Ground state of a quantum tree with five Dirichlet ends

The wires are AB, AC, EF, EG, BO, DO, FO of length 1; AD, DE, GH, GI, BO, FO of length 2. On each, the Hamiltonian is −d²/dx². At an end marked O, ψ = 0. At the vertices A to I, ψ is continuous and its outgoing slopes add up to zero. Bound the lowest level λ₁.

Bounds are rounded outwards (lower ones down, upper ones up), and the tabulated energies are rounded up. Gaps come from the printed bounds.

The total length is 19, and cutting AC, EG, GH or GI would isolate a part from O, so rearrangement onto an interval with one free end gives λ₁ ≥ π²/1444 ≥ 0.00683.

The torsion function w solves −w″ = 1. Its vertex values, named after the vertices, obey Σ(own − neighbour's)/ℓ = Σℓ/2, summed over a vertex's wires, of lengths ℓ:

5A − 2B − 2C − D = 4
−2A + 5B = 4
−2A + 2C = 1
−A + 4D − E = 5
−D + 5E − 2F − 2G = 4
−2E + 5F = 4
−2E + 4G − H − I = 5
−G + H = 2
−G + I = 2

So (A, B, C, D, E, F, G, H, I) = (1927, 1070, 2114, 1771, 3287, 1614, 4970, 5718, 5718)/374.

wire | ℓ | w, with x from the first end | maximum | ∫w | ∫w²
AB | 1 | 1927/374 − 335x/187 − x²/2 | 5.152 at A | 4.09 | 17.2
AC | 1 | 1927/374 + x − x²/2 | 5.652 at C | 5.49 | 30.1
AD | 2 | 1927/374 + 148x/187 − x²/2 | 5.466 at x = 148/187 | 10.55 | 55.8
DE | 2 | 161/34 + 566x/187 − x²/2 | 8.789 at E | 14.19 | 103.5
EF | 1 | 3287/374 − 743x/187 − x²/2 | 8.789 at E | 6.64 | 45.7
EG | 1 | 3287/374 + 5x − x²/2 | 13.29 at G | 11.12 | 125.4
GH | 2 | 2485/187 + 2x − x²/2 | 15.29 at H | 29.24 | 428.3
GI | 2 | 2485/187 + 2x − x²/2 | 15.29 at I | 29.24 | 428.3
BO | 2 | 535/187 − 161x/374 − x²/2 | 2.861 at B | 3.53 | 7.6
BO | 1 | 535/187 − 883x/374 − x²/2 | 2.861 at B | 1.51 | 3.0
DO | 1 | 161/34 − 72x/17 − x²/2 | 161/34 at D | 2.45 | 7.9
FO | 1 | 807/187 − 1427x/374 − x²/2 | 4.316 at F | 2.24 | 6.6
FO | 2 | 807/187 − 433x/374 − x²/2 | 4.316 at F | 4.98 | 15.6

For a positive function, the least value of −w″/w is a lower bound (Barta), so λ₁ ≥ 1/max w ≥ 0.06540. As a trial state, w gives λ₁ ≤ ∫w/∫w² ≈ 125.3/1275, at most 0.09828.

Grounding one more vertex (ψ = 0 there) gives a lowest level of at most λ₂. The new torsion function peaks at 14.63 for A, 15.02 for B, 14.92 for C, 289/22 for D, 13/2 for E, 12.11 for F, 4.783 for G, 7.563 for H and 7.563 for I. With G grounded it has A = 818/191, B = 480/191, C = 1827/382, D = 539/191, E = 383/191, F = 306/191, H = 2, I = 2 and peaks at C, so Barta gives λ₂ ≥ 0.209.

With more digits, the energy of w is 125.28/1274.9 ≈ 0.09827, and its variance is 19/1274.9 − 0.09827² ≈ 0.005246. Temple's bound is 0.09827 − 0.005246/(0.209 − 0.09827), so λ₁ ≥ 0.05089, no better than Barta's 0.06540. Each further step solves −v″ = w and replaces w by v. The table gives its energy and variance, and Temple's bound both with λ₂ ≥ 0.209 and with λ₂ ≥ 0.305, which an exact count of levels proves.

step | upper | variance | lower, with 0.209 | with 0.305 | smaller gap/upper | time so far
1 | 0.098271 | 0.005246 | 0.05089 | 0.07289 | 26% | <1 ms
2 | 0.086845 | 0.000201 | 0.08519 | 0.08592 | 1.1% | 2 ms
3 | 0.086037 | 1.513×10⁻⁵ | 0.085913 | 0.085967 | 0.081% | 3 ms
4 | 0.0859731 | 1.19×10⁻⁶ | 0.0859634 | 0.0859676 | 0.0064% | 5 ms